Ground-state positivity for an Ising model with transverse fields on some sites on a bow tie

Each site has a spin ½ with Pauli matrices X, Y, Z, and a string is a product of these. Without a trial state, bound ⟨O⟩ from below in every ground state, for
  (a) H = −2Z₁Z₂ − 2Z₁Z₃ − 2Z₂Z₃ − 2Z₃Z₄ − 2Z₃Z₅ − 2Z₄Z₅ − 2X₄ − X₅
    O = X₅
  (b) H = −2Z₁Z₂ − 2Z₁Z₃ − 2Z₂Z₃ − 2Z₃Z₄ − 2Z₃Z₅ − 2Z₄Z₅ − 3X₁ − 4X₃ − 4X₅
    O = X₁
  (c) H = −Z₁Z₂ − Z₁Z₃ − Z₂Z₃ + Z₃Z₄ + Z₃Z₅ − Z₄Z₅ − X₁ − 2X₃ − 2X₅
    O = Z₁Z₂
  (d) H = −4Z₁Z₂ − 4Z₁Z₃ − Z₂Z₃ − Z₃Z₄ − Z₃Z₅ − Z₄Z₅ − 2X₁ − X₂
    O = X₂

Lower bounds are rounded down. Percentages come from the rounded numbers as printed.

(a) No operator A can lower a ground state's energy E₀, so ⟨A†[H, A]⟩ = ⟨A†(H − E₀)A⟩ ≥ 0. Write Re for the Hermitian part. A commutator with H has mean 0 in any eigenstate. Take
  A₁ = Y₅ + 4iZ₅
    [H, A₁] = 4iZ₃X₅ + 4iZ₄X₅ − 2iZ₅ − 8Y₅
    Re(A₁†[H, A₁]) = −16 + 4Z₃Z₅ + 4Z₄Z₅ + 34X₅
  i[H, Z₃Y₅]/2 = −2X₅ − 2Z₃Z₄X₅ + Z₃Z₅, whose mean is 0
Let W = 7Re(A₁†[H, A₁]) − (i[H, Z₃Y₅]/2), and compare it with O term by term:
operator | coefficient in W | in 240·O
X₅ | 7·34 + 2 = 240 | 240
Z₃Z₅ | 7·4 − 1 = 27 | 0
Z₄Z₅ | 7·4 = 28 | 0
Z₃Z₄X₅ | 2 | 0
1 | 7·(−16) = −112 | 0
So 240·O = W + 112 − 27Z₃Z₅ − 28Z₄Z₅ − 2Z₃Z₄X₅. As ⟨W⟩ ≥ 0 and no string's mean exceeds 1 in size, ⟨O⟩ ≥ (112 − 27 − 28 − 2)/240 = 11/48 ≥ 0.2291.

Numerically (uncertified) the least mean is 0.266, of which the bound proves 86%.

(b) Squares have nonnegative means in any state. Take
  A₁ = 5Z₁Z₂ − 3iY₁Z₂
    [H, A₁] = 12X₁ + 12X₁Z₂Z₃ + 30iY₁Z₂ − 18Z₁Z₂
    Re(A₁†[H, A₁]) = −180 + 36Z₁Z₂ + 36Z₁Z₃ + 204X₁
  A₂ = 3X₁ − 2Z₁Z₃ + iY₁Z₂ + 2iY₁Z₃
    A₂†A₂ = 18 − 6Z₁Z₂ − 12Z₁Z₃ − 4X₁Z₂Z₃ − 8X₁ + 4Z₂Z₃
  i[H, Y₁Z₂]/2 = −2X₁ − 2X₁Z₂Z₃ + 3Z₁Z₂, whose mean is 0
Let W = Re(A₁†[H, A₁]) + 3A₂†A₂ − 6(i[H, Y₁Z₂]/2):
operator | in W | in 192·O
X₁ | 204 + 3·(−8) − 6·(−2) = 192 | 192
Z₁Z₂ | 36 + 3·(−6) − 6·3 = 0 | 0
Z₁Z₃ | 36 + 3·(−12) = 0 | 0
X₁Z₂Z₃ | 3·(−4) − 6·(−2) = 0 | 0
Z₂Z₃ | 3·4 = 12 | 0
1 | −180 + 3·18 = −126 | 0
So 192·O = W + 126 − 12Z₂Z₃. Thus ⟨O⟩ ≥ (126 − 12)/192 = 19/32 ≥ 0.5937.

Numerically the least mean is 0.636, of which the bound proves 93%.

(c) Take
  A₁ = 6Y₁ − 10iX₁Z₂ + Y₁Z₂Z₃ − 3iZ₁
    [H, A₁] = 14iX₁Z₂ − 14Y₁ + 14iX₁Z₃ − 20Y₁Z₂Z₃ − 2iZ₁Z₂Z₃ − 12iZ₁ + 4iY₁Z₂Y₃
    Re(A₁†[H, A₁]) = −208 + 238Z₁Z₂ + 298Z₁Z₃ − 268Z₂Z₃ − 36X₁Z₂Z₃ + 32X₁ + 4X₃
  A₂ = 9X₂ + 6iZ₁Y₂ + iY₂Z₃ − 2X₁X₂
    [H, A₂] = −18iZ₁Y₂ − 14X₂ − 14Z₁X₂Z₃ − 12Y₁Y₂ − 18iY₂Z₃ + 4iY₁X₂Z₃ + 4iX₁Y₂Z₃ − 4Y₂Y₃
    Re(A₂†[H, A₂]) = −252 + 236Z₁Z₂ − 244Z₁Z₃ + 268Z₂Z₃ − 96X₁Z₂Z₃ + 104X₁ + 4X₃
  A₃ = 3 − Z₁Z₃ − 4X₁ − 3iY₁Z₂
    A₃†A₃ = 35 − 6Z₁Z₃ − 24X₁ + 6X₁Z₂Z₃ − 24Z₁Z₂
  i[H, Y₁Z₂]/2 = −X₁ − X₁Z₂Z₃ + Z₁Z₂, whose mean is 0
Let W = Re(A₁†[H, A₁]) + Re(A₂†[H, A₂]) + 9A₃†A₃ − 78(i[H, Y₁Z₂]/2):
operator | in W | in 180·O
Z₁Z₂ | 238 + 236 + 9·(−24) − 78 = 180 | 180
Z₁Z₃ | 298 − 244 + 9·(−6) = 0 | 0
Z₂Z₃ | −268 + 268 = 0 | 0
X₁Z₂Z₃ | −36 − 96 + 9·6 − 78·(−1) = 0 | 0
X₁ | 32 + 104 + 9·(−24) − 78·(−1) = −2 | 0
X₃ | 4 + 4 = 8 | 0
1 | −208 − 252 + 9·35 = −145 | 0
So 180·O = W + 145 + 2X₁ − 8X₃. Thus ⟨O⟩ ≥ (145 − 2 − 8)/180 = 3/4 = 0.75.

Numerically the least mean is 0.874, of which the bound proves 86%.

(d) Take
  A₁ = 6Z₂Z₃ − iY₂Z₃
    [H, A₁] = 8Z₁X₂Z₃ + 2X₂ + 12iY₂Z₃ − 2Z₂Z₃
    Re(A₁†[H, A₁]) = −24 + 8Z₁Z₂ + 2Z₂Z₃ + 74X₂
Let W = 13Re(A₁†[H, A₁]):
operator | in W | in 962·O
X₂ | 13·74 = 962 | 962
Z₁Z₂ | 13·8 = 104 | 0
Z₂Z₃ | 13·2 = 26 | 0
1 | 13·(−24) = −312 | 0
So 962·O = W + 312 − 104Z₁Z₂ − 26Z₂Z₃. Thus ⟨O⟩ ≥ (312 − 104 − 26)/962 = 7/37 ≥ 0.1891.

Numerically the least mean is 0.208, of which the bound proves 91%.